An off-centre donor in a parabolic well and a perpendicular magnetic field

The confinement has ω_z = 0.5, and B = 3 lies along z. In effective atomic units and without spin, H = ½(p + A)² + 0.125(z − 0.5)² − 1/r, with A = (−1.5y, 1.5x, 0). Enclose E, the lowest level with L_z = m = −2, in the 3D continuum.

Bounds, including intermediate ones, are rounded outwards (lower ones down, upper ones up). Gaps and percentages come from the printed numbers.

In this sector H = H₀ − 1/r with H₀ = ½p² + 1.125ρ² + 0.125z² − 0.125z − 95/32, where ρ² = x² + y². Its transverse frequency is 1.5. Its spectrum in the sector starts at E₀ = 3·1.5 + 0.5·0.5 − 3 = 1.75.

Dropping the harmonic terms leaves the Coulomb level n = 3, so E ≥ −1/18 − 3. By the diamagnetic inequality, 0.27(p + A)² − 1/r ≥ −0.5/0.54. The rest of H is at least 0.8595, so E ≥ −0.0665. The tangent 1.125ρ² ≥ 2.923 − 1.89875/ρ² turns |m| = 2 into 0.45 and n into 1.45, so dropping the well in z, E ≥ −0.3149. Giving 0.07p² to the attraction puts its level n = 3 at −(1/18)/0.14. Then H₀ − 0.07p² starts at 4.75·√0.86 − 3 ≥ 1.4049. Together, E ≥ 1.0080. From above, the trial function r² e^(−λr) with nℓ = 3d has ⟨H⟩ = 0.5λ² − (1/3)λ − 95/32 + 13.75/λ², and λ = 2.4 gives E ≤ 1.4985.

To prove E ≥ ε, show that H − ε has no negative eigenvalue. For a share t of the kinetic energy, write H − ε = [t(p² + λ²)/2 − 1/r] + W. The bracket is diagonal in the Sturmians, which are Coulomb functions with the common exponent λ and ⟨1/r⟩ = 1. Its entries are tλn − 1, with n = radial nodes + ℓ + 1, so only the first few are negative. If W ≥ 0, then W ≥ WP(PWP)⁻¹PW for any projector P (Aronszajn), and with P on a few Sturmians that leaves a finite matrix. For one function φ, with w = ⟨s, Wφ⟩ on each Sturmian s, the determinant changes sign, so that one negative eigenvalue is lifted, if ⟨φ, Wφ⟩ + Σw²/(tλn − 1) < 0. Sturmians left out of a table have w = 0.

Take t = 0.126, λ = 2.5 and ε = 1.042. Then H₀ − 0.063p² starts at 4.75·√0.874 − 3 ≥ 1.4406. That is at least ε + tλ²/2 = 1.43575, so W ≥ 0. For the single Sturmian φ with nℓ = 3d,
  Wφ = [6.555/r − 7.13575 + 1.125ρ² + 0.125z² − 0.125z]φ.
The table has each operator's element between s and φ at λ = 1. By scaling, w is their sum with the weights −7.13575/2.5 = −2.8543, 1.125/2.5³ = 0.072, 0.125/2.5³ = 0.008 and −0.125/2.5² = −0.02, plus 6.555 for s = φ.
s (nℓ) | overlap | ρ² | z² | z | w | tλn − 1 | w²/(tλn − 1)
3d | 3 | 36 | 6 | 0 | 0.63210 | −0.055 | −7.2646
4d | −√6/2 | −18√6 | −3√6 | 0 | 0.26246 | 0.26 | 0.26494
4f | 0 | 0 | 0 | 2√6 | −0.097980 | 0.26 | 0.036923
5d | 0 | 36√21/7 | 6√21/7 | 0 | 1.7283 | 0.575 | 5.1948
5f | 0 | 0 | 0 | −√3 | 0.034641 | 0.575 | 0.00209
5g | 0 | −30√7/7 | 30√7/7 | 0 | −0.72569 | 0.575 | 0.91587
6d | 0 | −9√14/7 | −3√14/14 | 0 | −0.35278 | 0.89 | 0.13984
6g | 0 | 3√70/7 | −3√70/7 | 0 | 0.22948 | 0.89 | 0.059170
The last column and ⟨φ, Wφ⟩ = 0.63210 add up to −0.019 < 0. That lifts the bracket's only negative entry, so E ≥ 1.042.

Now P takes all Sturmians with n ≤ N. The upper bound is Rayleigh–Ritz's in the same shells, with its own λ, and both are checked in interval arithmetic.
N | functions | λ | t | lower | upper | gap/binding | seconds, given λ
3 | 1 | 2.6 | 0.1202 | 1.047 | 1.50 | 0.67 | 0.01
4 | 3 | 3.5 | 0.081 | 1.057 | 1.31 | 0.38 | 0.01
5 | 6 | 2.8 | 0.1075 | 1.065 | 1.145 | 0.12 | 0.01
7 | 15 | 4 | 0.06493 | 1.0735 | 1.090 | 0.025 | 0.02
9 | 28 | 4 | 0.06464 | 1.07663 | 1.0794 | 0.0041 | 0.02
12 | 55 | 4 | 0.06458 | 1.077385 | 1.077520 | 2.0e-4 | 0.04
16 | 105 | 5 | 0.04513 | 1.0774248 | 1.0774301 | 7.9e-6 | 0.09
22 | 210 | 5 | 0.045 | 1.077428741 | 1.077428767 | 3.9e-8 | 0.07
The binding energy obeys 0.672571233 ≤ E₀ − E ≤ 0.672571259, and relative gaps use its lower end. The earlier lower bounds fall short of the best upper one by 615% (free atom), 170% (diamagnetic inequality), 207% (tangent), 10% (shared kinetic energy) and 5.3% (one-function projection).

Keeping only the lowest angular momenta, at N = 12 and the same λ, with t searched afresh:
max ℓ | its weight in ψ at N = 22 (uncertified) | lower | upper
2 | 0.8948 | 1.063 | 1.21
3 | 0.0203 | 1.064 | 1.21
4 | 0.0722 | 1.0755 | 1.103
5 | 0.0043 | 1.0756 | 1.098
6 | 0.0069 | 1.07711 | 1.0821

The best Ritz function's moments (uncertified), with the first trial's in brackets, are ⟨1/r⟩ ≈ 0.700 (0.800), ⟨ρ²⟩ ≈ 1.88 (2.08), ⟨z²⟩ ≈ 0.835 (0.347) and ⟨z⟩ ≈ 0.280 (0).

Varying the offset, which leaves E₀ the same:
offset | binding at least | at most
0.05 | 0.68632 | 0.68634
0.3 | 0.68143 | 0.68145
0.5 | 0.67257 | 0.67258
0.65 | 0.66312 | 0.66314

The sector's lowest level of H + gz is concave in g, and its slope is the mean ⟨z⟩. So the chords between lower bounds at ±g and E ≤ 1.077428767 enclose that mean.
g | lower at g | lower at −g | mean ≥ | ≤
0.04 | 1.086788872 | 1.064386875 | 0.234 | 0.327
0.004 | 1.078528842 | 1.076291849 | 0.2750 | 0.2843
0.0004 | 1.077540405 | 1.077316708 | 0.2790 | 0.2802